Certifying the spin gap of the Petersen graph in the Hubbard model

The 10 sites have one orbital each, and the 15 bonds are 1–2–3–4–5, 1–5, 1–6, 2–7, 3–8, 4–9, 5–10, 6–8, 6–9, 7–9, 7–10 and 8–10. The Hamiltonian is H = −t Σ hᵢⱼ + U Σ nᵢ↑nᵢ↓, where hᵢⱼ = Σσ (c†ᵢσ cⱼσ + h.c.) hops along a bond. Here t = 1 and U = 8, so energies are in units of t.

For nine electrons in this finite lattice model, E(S) is the lowest energy with total spin S. Which spin lies lowest, and by how much?

Bounds are rounded outwards (lower ones down, upper ones up, after a tiny safety margin that can shift even round values). Gaps and ratios come from the rounded numbers.

The one-electron levels are −3, −1 (five times) and 2 (four times), so nine free electrons leave an open shell, with seven in the five orbitals at −1. The table has the first four of the five possible spins.

S | multiplets | free electrons | E(S) ≤ (Lanczos vector)
1/2 | 27,720 | −13.00 | −5.8060
3/2 | 19,800 | −13.00 | −5.7940
5/2 | 4,950 | −10.00 | −4.7430
7/2 | 440 | −7.00 | −3.6471

The trial states suggest Δ = E(3/2) − E(1/2) ≈ 0.0120, but a positive lower bound on Δ needs a lower bound on E(3/2) above −5.8060. We minimize ⟨H⟩ over moments for which ⟨A†B⟩ is a positive semidefinite matrix, and verify the dual solution in interval arithmetic. The sector enters as ⟨A†Z⟩ = 0 for Z = Σnᵢ − 9 and the total Sᶻ − S and S⁺, which annihilate a multiplet's top state. Moments are averaged over the 120 permutations of the sites that preserve H. Rung 0 draws A and B from 1, cᵢσ, nᵢ, nᵢ↑nᵢ↓, cᵢ↑cᵢ↓ and the spins Sᵢ, and each later rung adds a family, all together with adjoints, spin-rotated images and i ↔ j.

rung | added | moments | seconds | E(1/2) ≥ | E(3/2) ≥ | Δ ≥ | Δ ≤
0 | – | 23 and 23 | 0.1 | −13.0001 | −13.0001 | −7.1941 | 7.2061
1 | nᵢ↓cᵢ↑ on the 10 sites | 31 and 31 | 0.1 | −8.2676 | −7.8522 | −2.0462 | 2.4736
2 | Sᶻᵢcⱼ↑ + S⁻ᵢcⱼ↓ on the 15 bonds | 58 and 58 | 0.2 | −7.0987 | −6.8710 | −1.0650 | 1.3047
3 | Sᶻᵢcₖ↑ + S⁻ᵢcₖ↓ on the 30 pairs i, k two bonds apart | 145 and 145 | 1.1 | −6.9129 | −6.6652 | −0.8592 | 1.1189
4 | S⁺ᵢcⱼ↓ on the 15 bonds | 195 and 195 | 3.3 | −6.9037 | −6.4464 | −0.6404 | 1.1097
5 | Sᶻᵢ(nⱼ↓ − ½)cⱼ↑ + S⁻ᵢ(nⱼ↑ − ½)cⱼ↓ on the 15 bonds | 265 and 265 | 4.1 | −6.6737 | −6.2488 | −0.4428 | 0.8797
6 | c†c and cc on all 45 pairs (the D, Q and G conditions) | 325 and 325 | 8.2 | −6.6056 | −6.2166 | −0.4106 | 0.8116
7 | nᵢcⱼ↑ on the 15 bonds | 398 and 398 | 11 | −6.5447 | −6.1985 | −0.3925 | 0.7507

No rung proves Δ > 0: the last leaves 0.4045 between the bounds on E(3/2), which is 34 times the expected gap. The differences of each rung's two lower bounds, 0.4154, 0.2277, 0.2477, 0.4573, 0.4249, 0.3890 and 0.3462 from rung 1 on, are only estimates. At rung 7, a rotation-invariant mixture with only ⟨S²⟩ ≥ 15/4 has 159 moments and gives E(3/2) ≥ −6.5089, a loss of 0.3104. Keeping Sᶻ = 3/2 but dropping the condition on S⁺ gives −6.1987, a loss of 0.0002.

Some uncertified moments at rung 7, beside the symmetry-averaged trial states', are:

moment | S = 1/2, optimum | S = 1/2, trial | S = 3/2, optimum | S = 3/2, trial
⟨Sᶻ₁⟩ | 0.050 | 0.050 | 0.150 | 0.150
⟨h₁₂⟩ | 0.614 | 0.562 | 0.582 | 0.562
electrons per orbital at −3.000 | 1.720 | 1.643 | 1.688 | 1.673
electrons per orbital at −1.000 | 1.241 | 1.214 | 1.220 | 1.204
electrons per orbital at 2.000 | 0.269 | 0.321 | 0.303 | 0.326

For other values of U the first rungs give these lower bounds on Δ.

U | E(1/2) ≤ | E(3/2) ≤ | difference | rung 1 | rung 2 | rung 3 | rung 4 | rung 5 | rung 6 | rung 7
−8 | −37.918 | −32.533 | 5.385 | 3.794 | 3.869 | 4.073 | 4.322 | 4.358 | 4.571 | 4.631
−2 | −18.102 | −17.059 | 1.043 | 0.663 | 0.669 | 0.795 | 0.840 | 0.854 | 0.910 | 0.949
1 | −11.304 | −11.331 | −0.027 | −0.206 | −0.151 | −0.089 | −0.074 | −0.068 | −0.050 | −0.047
2 | −9.910 | −9.932 | −0.022 | −0.697 | −0.399 | −0.234 | −0.179 | −0.156 | −0.107 | −0.098
4 | −7.890 | −7.892 | −0.002 | −1.531 | −0.763 | −0.553 | −0.401 | −0.317 | −0.250 | −0.230
16 | −4.375 | −4.351 | 0.024 | −1.964 | −1.128 | −0.933 | −0.727 | −0.436 | −0.410 | −0.359